Low levels of a Coulomb potential with an exponential well in six dimensions, bounded by tangent power laws

In the continuum in six dimensions, H = −½∇² + V(r) in atomic units, with V(r) = −1/r − 0.5e^(−r). A level (n,ℓ) has n radial nodes and angular momentum ℓ. Bound (0,0), (0,1), (0,2), (0,3), (2,0), (1,2), (0,4), (2,1) and (3,0), with errors relative to each level's binding energy.

Bounds are rounded outwards (lower ones down, upper ones up). Errors and gaps come from the printed numbers.

Here V′ = 1/r² + 0.5e^(−r) is positive, and V″ = −2/r³ − 0.5e^(−r). If V is a convex function of h(r), each tangent c + a h lies below V and bounds every level from below, by min–max. Concavity gives upper bounds. Any contact radius t is valid. The tables round the best t, and give the tangent's a and c, the level in the potential a h, and the bound that results. Errors are measured from the middle of the node count's intervals, in the last table.

For h = r², rV″ − V′ = −3/r² − 0.5(1 + r)e^(−r) is negative, so V is concave in h. Then a = 0.5/t³ + 0.25e^(−t)/t and c = −1.5/t − 0.25(2 + t)e^(−t). The oscillator gives E ≤ c + M√(0.5a), with M = 4n + 2ℓ + 6. This is best where t³V′ = t + 0.5t³e^(−t) equals 0.25M².
level | M | t | a | c | level of a h | upper | error
(0,0) | 6 | 9 | 0.00068930 | −0.16701 | 0.11139 | −0.0556 | 34%
(0,1) | 8 | 16 | 0.00012207 | −0.09375 | 0.06250 | −0.0312 | 24%
(0,2) | 10 | 25 | 0.00003200 | −0.06000 | 0.04000 | −0.0200 | 19%
(0,3) | 12 | 36 | 0.00001072 | −0.04167 | 0.02778 | −0.0138 | 17%
(2,0) | 14 | 49 | 4.250×10⁻⁶ | −0.03061 | 0.02041 | −0.0102 | 60%
(1,2) | 14 | 49 | 4.250×10⁻⁶ | −0.03061 | 0.02041 | −0.0102 | 38%
(0,4) | 14 | 49 | 4.250×10⁻⁶ | −0.03061 | 0.02041 | −0.0102 | 14%
(2,1) | 16 | 64 | 1.90735×10⁻⁶ | −0.02344 | 0.01563 | −0.0078 | 53%
(3,0) | 18 | 81 | 9.408×10⁻⁷ | −0.01852 | 0.01235 | −0.0061 | 64%

For h = −1/r^(3/2), rV″ + 5V′/2 = 0.5/r² − 0.25(2r − 5)e^(−r) is positive, so V is convex in h. Then a = √t (2 + t²e^(−t))/3 and c = (2t − 3)e^(−t)/6 − 1/(3t). By scaling, E ≥ c + 0.5ε(2a)⁴, where ε is a node-count bound for −∇² − 1/r^(3/2).
level | ε | t | a | c | level of a h | lower | error
(0,0) | −0.00062845 | 5.1 | 1.6249 | −0.05804 | −0.03505 | −0.0931 | 10%
(0,1) | −0.000074616 | 11.2 | 2.233 | −0.02972 | −0.01484 | −0.0446 | 8.8%
(0,2) | −0.000015549 | 18.9 | 2.8983 | −0.01764 | −0.00878 | −0.0265 | 7.3%
(0,3) | −0.0000044912 | 29 | 3.5901 | −0.011494 | −0.005969 | −0.01747 | 5.7%
(2,0) | −0.000045079 | 13.3 | 2.4316 | −0.02506 | −0.01261 | −0.0377 | 48%
(1,2) | −0.0000065197 | 25 | 3.333 | −0.01333 | −0.00644 | −0.0198 | 20%
(0,4) | −0.0000016062 | 40 | 4.2164 | −0.008333 | −0.004061 | −0.01240 | 4.8%
(2,1) | −0.000010162 | 22 | 3.127 | −0.01515 | −0.00777 | −0.0230 | 39%
(3,0) | −0.000017487 | 18.2 | 2.844 | −0.01831 | −0.00915 | −0.0275 | 62%

For h = −1/√r, rV″ + 3V′/2 = (0.75 − 0.5r)e^(−r) − 0.5/r² is negative, so V is concave in h. Then a = 2/√t + t^(3/2) e^(−t) and c = 1/t + (t − 0.5)e^(−t). By scaling, E ≤ c + 0.5ε(2a)^(4/3), where ε is a node-count bound for −∇² − 1/√r.
level | ε | t | a | c | level of a h | upper | error
(0,0) | −0.24887 | 6.7 | 0.79401 | 0.15689 | −0.23054 | −0.0736 | 13%
(0,1) | −0.20059 | 13.1 | 0.55268 | 0.07636 | −0.11463 | −0.0382 | 6.8%
(0,2) | −0.17046 | 21 | 0.43644 | 0.04762 | −0.07110 | −0.0234 | 5.2%
(0,3) | −0.14957 | 32 | 0.353553 | 0.031250 | −0.047112 | −0.01586 | 4.0%
(2,0) | −0.15853 | 26 | 0.39223 | 0.03846 | −0.05735 | −0.0188 | 26%
(1,2) | −0.14537 | 34 | 0.342997 | 0.02941 | −0.04397 | −0.0145 | 12%
(0,4) | −0.13409 | 44 | 0.3015113 | 0.0227273 | −0.0341569 | −0.01142 | 3.5%
(2,1) | −0.14109 | 38 | 0.32444 | 0.02632 | −0.03963 | −0.0133 | 20%
(3,0) | −0.13671 | 41 | 0.3123 | 0.02439 | −0.03650 | −0.0121 | 29%

A validated node count gives the true levels. They are shown with the gap between the best bounds above, the uncertified mean radius, and the local power 1 + rV″/V′ there:
level | E between | envelope gap | ⟨r⟩ | power
(0,0) | −0.08459 and −0.08458 | 23% | 6.94 | −1.11
(0,1) | −0.04098 and −0.04097 | 16% | 13.9 | −1.00
(0,2) | −0.02470 and −0.02469 | 13% | 22.5 | −1.00
(0,3) | −0.0165290 and −0.0165289 | 9.7% | 33.0 | −1.00
(2,0) | −0.02547 and −0.02546 | 74% | 27.6 | −1.00
(1,2) | −0.0165324 and −0.0165323 | 32% | 37.5 | −1.00
(0,4) | −0.011835 and −0.011834 | 8.3% | 45.5 | −1.00
(2,1) | −0.016591 and −0.016590 | 58% | 40.8 | −1.00
(3,0) | −0.01696 and −0.01695 | 91% | 42.4 | −1.00

Of the eight steps between these levels in order of energy, the envelopes prove (0,0) < (0,1), (0,1) < (2,0) and (0,3) < (0,4).